Barta's bound for the XXZ model on a 14-site fragment of the body-centred cubic lattice

For 14 spins 1/2, H = Σ (SᵢˣSⱼˣ + SᵢʸSⱼʸ + 0.5 SᵢᶻSⱼᶻ) over 21 bonds: 1–2, 2–3, 2–4, 2–5, 3–6, 3–7, 4–6, 4–7, 5–7, 6–8, 7–8, 7–9, 8–10, 8–11, 8–12, 9–11, 9–12, 10–13, 11–13, 12–13, 13–14. Bound the lowest energy E with total Sᶻ = 0, and the step from E to the lowest energy with Sᶻ = 1.

Bounds are rounded outwards (lower ones down, upper ones up) unless marked “about”, and the stars' minima are rounded down. Errors and the step's range come from the printed bounds.

Rotating the sublattice {1,3,4,5,8,9,13} by π about z (Marshall) makes every exchange element −1/2, so E ≥ min Hψ/ψ for any ψ > 0 on the 3432 configurations with 7 spins down. If a counts antiparallel bonds, ψ = 1 has Hψ/ψ = 2.625 − 0.75a. As a is at most 21 and averages 21×2×7×7/(14×13) = 147/13, −13.125 ≤ E ≤ −5.855.

Take ψ = tᵃ with t = 1.16. Exchanging an antiparallel bond's spins adds −½t^(the change in a) to the diagonal energy. The worst configuration at each a:
a | configurations | down spins of the worst | Hψ/ψ
21 | 2 | {1,3,4,5,8,9,13} | −2.625 − ½(2t⁻³ + 6t⁻⁴ + 6t⁻⁵ + 6t⁻⁶ + t⁻⁸) ≥ −7.735
19 | 2 | {1,2,6,7,10,11,12} | −2.125 − ½(2t⁻² + 4t⁻³ + 4t⁻⁴ + 2t⁻⁵ + 6t⁻⁶ + t⁻⁸) ≥ −7.115
18 | 8 | {2,3,4,5,8,9,13} | −1.875 − ½(t³ + 2t⁻² + 2t⁻³ + 5t⁻⁴ + 3t⁻⁵ + 4t⁻⁶ + t⁻⁸) ≥ −7.108
17 | 34 | {1,3,4,5,10,11,12} | −1.625 − ½(2t⁻¹ + 9t⁻² + 3t⁻³ + t⁻⁴ + 2t⁻⁵) ≥ −7.545
16 | 56 | {1,3,4,7,10,11,12} | −1.375 − ½(t + 2 + 3t⁻¹ + 3t⁻² + 3t⁻³ + 4t⁻⁴) ≥ −7.429
15 | 132 | {1,5…9,13} | −1.125 − ½(3t² + t + 2 + t⁻¹ + 4t⁻² + t⁻³ + t⁻⁴ + 2t⁻⁵) ≥ −7.714
14 | 192 | {1,5,6,7,9,10,13} | −0.875 − ½(t² + 2t + 5 + 3t⁻¹ + 3t⁻²) ≥ −7.616
13 | 442 | {1,3,4,7,9,10,13} | −0.625 − ½(t⁴ + 2t³ + 4 + 6t⁻¹) ≥ −7.678
12 | 660 | {2,3,4,9,10,11,13} | −0.375 − ½(t⁴ + t³ + t² + 3t + 6) ≥ −7.474
11 | 716 | {2,3,4,6,11,12,13} | −0.125 − ½(2t⁴ + 3t² + 2t + 4) ≥ −7.115
10 | 596 | {2,3,4,6,10,11,13} | 0.125 − ½(2t⁴ + t³ + 3t² + 3t + 1) ≥ −6.725
9 | 342 | {1,5,7…11} | 0.375 − ½(3t⁴ + t³ + 4t² + t) ≥ −6.393
8 | 156 | {1,5,7,8,9,11,12} | 0.625 − ½(3t⁴ + 3t³ + t² + t) ≥ −5.686
7 | 68 | {1,6,8,10,11,12,13} | 0.875 − ½(t⁸ + 2t³ + 4t²) ≥ −5.017
6 | 12 | {1,2,3,4,6,7,9} | 1.125 − ½(2t⁴ + 3t² + t) ≥ −3.285
5 | 12 | {1…5,7,9} | 1.375 − ½(t⁸ + 4t²) ≥ −2.956
3 | 2 | {1…7} | 1.875 − ½(3t⁴) ≥ −0.841
So E ≥ −7.735. Raising t worsens the row a = 13, and lowering it a = 21. Numerically, those values of a hold 19% and 2.1% of the true state's weight.

For comparison, a star of d bonds with Sᶻ = m has its lowest level at −Δ/4 − ½√((d+1)²/4 + (Δ² − 1)m²) if |m| ≤ (d − 1)/2, where Δ = 0.5 is the zz coupling. Its polarized states, at Δd/4, lie higher. H is the sum of the stars of 1, 2, 3, 4 and 5 bonds around {1,3,4,5,8,9,13}, with the minima −0.125 − 2/4, −0.125 − ½√(1.5² − 0.75×0.5²), −0.125 − 4/4, −0.125 − ½√(2.5² − 0.75×0.5²) and −0.125 − 6/4, so E ≥ −0.625 − 0.844 − 3×1.125 − 1.357 − 1.625 = −7.826.

The eigenvector certifies −6.71532 ≤ E ≤ −6.71531. Barta's and Rayleigh's bounds, each optimized, with parameters counted after symmetry and errors relative to that upper end:
  tᵃ (1 parameter): −7.701 (15%) and −6.561 (2.3%)
  a factor per bond (8 parameters): −7.269 (8.2%) and −6.617 (1.5%)
  + pairs at distance 2 (19 parameters, 0.1 s): −7.039 (4.8%) and −6.692 (0.35%)
  + all pairs (31 parameters, 0.2 s): −6.935 (3.3%) and −6.704 (0.17%)
Rayleigh's best t is about 1.220, and at its unrounded value Barta's bound is about −8.0.

With 6 spins down, such functions give [−6.863, −6.61]. So by them alone the step lies between −6.863 + 6.704 = −0.159 and −6.61 + 6.935 = 0.325, which doesn't even show its sign. That sector's eigenvector certifies [−6.62375, −6.62374], and the two eigenvectors narrow the difference to [0.09156, 0.09158].